Building the Kantorovich potential of four electrons on 9 sites of a face-centred cubic lattice

A finite lattice model has four electrons, at most one per site. With coordinates in units of 1/√2, the sites are A (1,0,0), B (3,0,0), C (0,1,0), D (0,0,1), E (2,0,1), F (1,1,1), G (3,1,1), H (2,1,2), J (1,2,2). The softened Coulomb pair energy 120/√(r² + 1) is rounded to w = 85, 69, 60, 54, 49, 45 at squared distances r² = 1, 2, 3, 4, 5, 6. The mean occupations are ρ = A 0.6, B 0.6, C 0.6, D 0.5, E 0.7, F 0.4, G 0.2, H 0.2, J 0.2. A plan is a mixture of configurations (lists of occupied sites) with these means, and V is the least mean repulsion of any plan. No quantum state with these occupations has less.

The pair energies are
   B  C  D  E  F  G  H  J
A 69 85 85 85 85 60 60 54
B    49 49 85 60 85 60 45
C       85 60 85 49 54 60
D          69 85 49 60 60
E             85 85 85 60
F                69 85 85
G                   85 60
H                      85

Given any potential u on the sites, call a configuration's repulsion minus its sum of u its net energy. If c is the lowest of the 126 net energies, averaging gives V ≥ c + Σ u_i ρ_i. Start from the Hartree potential Σ_{j≠i} w_ij ρ_j, rounded: u = A 263, B 217, C 232, D 248, E 253, F 288, G 257, H 262, J 230. The lowest is ADGH, with c = 399 − 263 − 248 − 257 − 262 = −631, so V ≥ −631 + 993.3 = 362.3.

If every lowest configuration has at most k electrons in a set S, but ρ(S) > k, raising u on S by δ gains δ(ρ(S) − k), until a fuller configuration ties. Each step scans many sets for an S with a large gain. It lists the configurations that are lowest, then one that ties with them soonest and its present net energy. A site written twice counts double, and is raised by 2δ.
1. S = ABCDE has ρ = 3 but gets 2 from ADGH. ABDH has 3 there, at 383 − 263 − 217 − 248 − 262 = −607, so δ = 24. Now u = (287, 241, 256, 272, 277, 288, 257, 262, 230), c = −679, V ≥ 386.3.
2. S = ABCEFJ has ρ = 3.1 but gets at most 2 from ABDH, ADGH. ABCH has 3 there, at 377 − 287 − 241 − 256 − 262 = −669, so δ = 10. Now u = (297, 251, 266, 272, 287, 298, 257, 262, 240), c = −699, V ≥ 397.3.
3. S = E has ρ = 0.7 but gets none from ABCH, ABDH. ACEJ has 1 there, at 404 − 297 − 266 − 287 − 240 = −686, so δ = 13. Now u = (297, 251, 266, 272, 300, 298, 257, 262, 240), c = −699, V ≥ 406.4.
4. S = F has ρ = 0.4 but gets none from ABCH, ABDH, ACEJ. ADFG has 1 there, at 433 − 297 − 272 − 298 − 257 = −691, so δ = 8. Now u = (297, 251, 266, 272, 300, 306, 257, 262, 240), c = −699, V ≥ 409.6.
5. S = ABEG has ρ = 2.1 but gets 2 from ABCH, ABDH, ACEJ, ADFG, BCEF. ACEG has 3 there, at 424 − 297 − 266 − 300 − 257 = −696, so δ = 3. Now u = (300, 254, 266, 272, 303, 306, 260, 262, 240), c = −705, V ≥ 409.9.
6. S = DE has ρ = 1.2 but gets at most 1 from ABCH, ABDH, ACEG, ACEJ, ADFG, BCEF. CDEG has 2 there, at 397 − 266 − 272 − 303 − 260 = −704, so δ = 1. Now u = (300, 254, 266, 273, 304, 306, 260, 262, 240), c = −706, V ≥ 410.1.
7. S = AABCCDDEF has ρ = 5.1 but gets 5 from ABDH, ACEG, ACEJ, ADFG, BCEF, CDEG. ABDF has 6 there, at 433 − 300 − 254 − 273 − 306 = −700, so δ = 6. Now u = (312, 260, 278, 285, 310, 312, 260, 262, 240), c = −736, V ≥ 410.7.
8. S = ADEEFH has ρ = 3.1 but gets 3 from ABDF, ABDH, ACEG, ACEJ, ADFG, BCDE, BCEF, CDEG. ADEG has 4 there, at 433 − 312 − 285 − 310 − 260 = −734, so δ = 2. Now u = (314, 260, 278, 287, 314, 314, 260, 264, 240), c = −742, V ≥ 410.9.

The lowest configurations can now be mixed into ρ, and such a plan attains the bound:
probability | configuration | repulsion | sum of u
0.3 | BCEF | 49 + 85 + 60 + 60 + 85 + 85 = 424 | 1166
0.2 | ABDH | 69 + 85 + 60 + 49 + 60 + 60 = 383 | 1125
0.2 | ACEJ | 85 + 85 + 54 + 60 + 60 + 60 = 404 | 1146
0.1 | ABDF | 69 + 85 + 85 + 49 + 60 + 85 = 433 | 1175
0.1 | ADEG | 85 + 85 + 60 + 69 + 49 + 85 = 433 | 1175
0.1 | CDEG | 85 + 60 + 49 + 69 + 49 + 85 = 397 | 1139
Hence V = 0.3·424 + 0.2·383 + 0.2·404 + 0.1·433 + 0.1·433 + 0.1·397 = 410.9, which is 85.29 below the mean field, Σ_{i<j} w_ij ρ_i ρ_j = 496.19. Relative to that 85.29, the gap was 57% initially, 16% after step 2, 1.5% after step 4, 0.94% after step 6 and 0.23% after step 7.